Effective mass along ∇x from the ground state's density, in a tetragonal lattice with space group P4₂/nbc

In the infinite continuum, H = −∇² + (∇²√ρ)/√ρ has ground state √ρ, where

ρ = 1 − 0.4 C₁ − 0.25 C₂
C₁ = cos 2x cos z − cos 2y cos z
C₂ = sin 2x cos y sin z + cos x sin 2y sin z

The coordinates are the phases of the reciprocal basis vectors, in which ∇² = ∂x² + ∂y² + 1.5∂z². For small k along ∇x the lowest band is φ|k|². Bound φ = m/m*, which is also a mean-field condensate's superfluid fraction at this density.

Bounds are rounded outwards (lower ones down, upper ones up). Percentages come from the printed numbers.

For periodic u, the state √ρ exp(iκ(x + u)) has energy κ²J, where J = ⟨ρ|∇(x + u)|²⟩ is a mean over the cell. The best u is exact to order κ², so φ = min J. Subdividing the cell proves 0.19 ≤ ρ ≤ 1.81, so φ ≥ 0.19. By Cauchy–Schwarz, any conserved current also gives a lower bound. A uniform one gives φ ≥ 1/⟨1/ρ⟩ ≥ 0.87, and straight streamlines (Leggett) the mean of each line's harmonic mean, φ ≥ 0.93. At fixed x, ρ averages to 1, so no u(x) improves on φ ≤ 1.

Any u has a residual r = ∇·ρ∇(x + u), and correcting it would lower J by exactly ⟨r (−∇·ρ∇)⁻¹ r⟩. Replacing ρ there by its extremes puts the minimum between J − R/0.19 and J − R/1.81, where R = ⟨r (−∇²)⁻¹ r⟩. These 28 waves are needed, with −∇²f = tf:

wave | t | mean square
f₁ = sin 2x cos z | 5.5 | 1/4
f₂ = cos 2x cos y sin z | 6.5 | 1/8
f₃ = sin x sin 2y sin z | 6.5 | 1/8
f₄ = cos x sin y | 2 | 1/4
f₅ = sin 2x | 4 | 1/2
f₆ = cos y sin 2z | 7 | 1/4
f₇ = sin 2x cos 2y | 8 | 1/4
f₈ = cos x sin y cos 2z | 8 | 1/8
f₉ = cos 3x sin y | 10 | 1/4
f₁₀ = sin 2x cos 2z | 10 | 1/4
f₁₁ = cos x sin 3y | 10 | 1/4
f₁₂ = cos 2x cos y sin 2z | 11 | 1/8
f₁₃ = sin x sin 2y sin 2z | 11 | 1/8
f₁₄ = sin 2x cos 2y cos 2z | 14 | 1/8
f₁₅ = sin 4x | 16 | 1/2
f₁₆ = cos 3x sin y cos 2z | 16 | 1/8
f₁₇ = cos x sin 3y cos 2z | 16 | 1/8
f₁₈ = cos 3x sin 3y | 18 | 1/4
f₁₉ = sin 3x sin 2y sin 2z | 19 | 1/8
f₂₀ = cos 2x cos 3y sin 2z | 19 | 1/8
f₂₁ = sin 4x cos 2y | 20 | 1/4
f₂₂ = sin 2x cos 4y | 20 | 1/4
f₂₃ = sin 4x cos 2z | 22 | 1/4
f₂₄ = cos 4x cos y sin 2z | 23 | 1/8
f₂₅ = sin x sin 4y sin 2z | 23 | 1/8
f₂₆ = cos 3x sin 3y cos 2z | 24 | 1/8
f₂₇ = sin 4x cos 2y cos 2z | 26 | 1/8
f₂₈ = sin 2x cos 4y cos 2z | 26 | 1/8

∇x·∇C₁ = −2 f₁ and ∇x·∇C₂ = 2 f₂ − f₃. So u = 0 has r = 0.8 f₁ − 0.5 f₂ + 0.25 f₃ and R = 0.8²×(1/4)/5.5 + 0.5²×(1/8)/6.5 + 0.25²×(1/8)/6.5 ≈ 0.03510, giving 0.815 ≤ φ ≤ 0.981, which gains nothing from below. Next vary u in f₁, f₂ and f₃.

−∇·(C₁∇f₁) = −2 f₇ − (7/2) f₁₄ + 2 f₁₅ + (11/4) f₂₃
−∇·(C₂∇f₁) = (3/4) f₆ + (5/4) f₁₃ + (9/4) f₁₉ − (11/4) f₂₄
−∇·(C₁∇f₂) = f₆ − (3/2) f₁₂ − (5/2) f₂₀ + 3 f₂₄
−∇·(C₂∇f₂) = (1/8) f₄ − (1/2) f₈ + (5/8) f₉ + (5/8) f₁₁ + f₁₅ − f₁₆ − f₁₇ + (9/8) f₁₈ + (5/4) f₂₁ − (11/8) f₂₃ − (3/2) f₂₆ − (13/8) f₂₇
−∇·(C₁∇f₃) = −(3/2) f₁₃ + (5/2) f₁₉ − 3 f₂₅
−∇·(C₂∇f₃) = (1/8) f₄ + (1/4) f₅ − (1/2) f₈ − (5/8) f₉ − (5/8) f₁₀ + (5/8) f₁₁ + f₁₆ − f₁₇ − (9/8) f₁₈ − (5/4) f₂₂ + (3/2) f₂₆ + (13/8) f₂₈

With coefficients c₁, c₂ and c₃, J = 1 − 0.4 c₁ + 0.125 c₂ − 0.0625 c₃ + 1.375 c₁² + 0.8125 c₂² + 0.8125 c₃². Near its minimum, u = 0.15 f₁ − 0.08 f₂ + 0.04 f₃ has J ≈ 0.96494 and
r = −0.025 f₁ + 0.02 f₂ − 0.01 f₃ − 0.00125 f₄ + 0.0025 f₅ − 0.003875 f₆ − 0.12 f₇ + 0.005 f₈ − 0.01875 f₉ − 0.00625 f₁₀ − 0.00625 f₁₁ + 0.048 f₁₂ + 0.022875 f₁₃ − 0.21 f₁₄ + 0.1 f₁₅ + 0.03 f₁₆ + 0.01 f₁₇ − 0.03375 f₁₈ + 0.124375 f₁₉ + 0.08 f₂₀ − 0.025 f₂₁ − 0.0125 f₂₂ + 0.1925 f₂₃ − 0.199125 f₂₄ − 0.048 f₂₅ + 0.045 f₂₆ + 0.0325 f₂₇ + 0.01625 f₂₈.
Then R ≈ 0.00208 (its largest parts being 22% from f₇, 20% from f₂₃ and 19% from f₁₄), so 0.9539 ≤ φ ≤ 0.9638. The best u has the symmetry of ∇x·∇ρ, and all such waves up to a cutoff give:

symmetrized waves in u | J ≤ | φ ≥ | φ ≤ | width/(1 − φ) | time
7 with t ≤ 6.5 | 0.9649 | 0.9548 | 0.9639 | 24% | 0.9 ms
17 with t ≤ 11 | 0.9645 | 0.9564 | 0.9636 | 19% | 0.8 ms
38 with t ≤ 19.5 | 0.9636 | 0.9594 | 0.9632 | 10% | 2 ms
87 with t ≤ 34 | 0.96266 | 0.96224 | 0.96262 | 1.0% | 2 ms
193 with t ≤ 58.5 | 0.962557 | 0.962504 | 0.962551 | 0.13% | 3 ms
427 with t ≤ 100 | 0.9625423 | 0.9625372 | 0.9625418 | 0.012% | 10 ms

So 1.0389159 ≤ m*/m ≤ 1.0389209. Second order in ρ − 1 gives 1 − 0.03510, which is provably too high, by about 6.3% of 1 − φ. Along ∇z, φ lies in [0.9728, 0.9729], so that direction is lighter.

Changing the modulation gives:

ρ | second order | certified φ
1 − 0.2 C₁ − 0.125 C₂ | 0.9912 | [0.9910, 0.9911]
1 − 0.25 C₂ | 0.9940 | [0.9939, 0.9940]
1 − 0.4 C₁ | 0.9709 | [0.9690, 0.9691]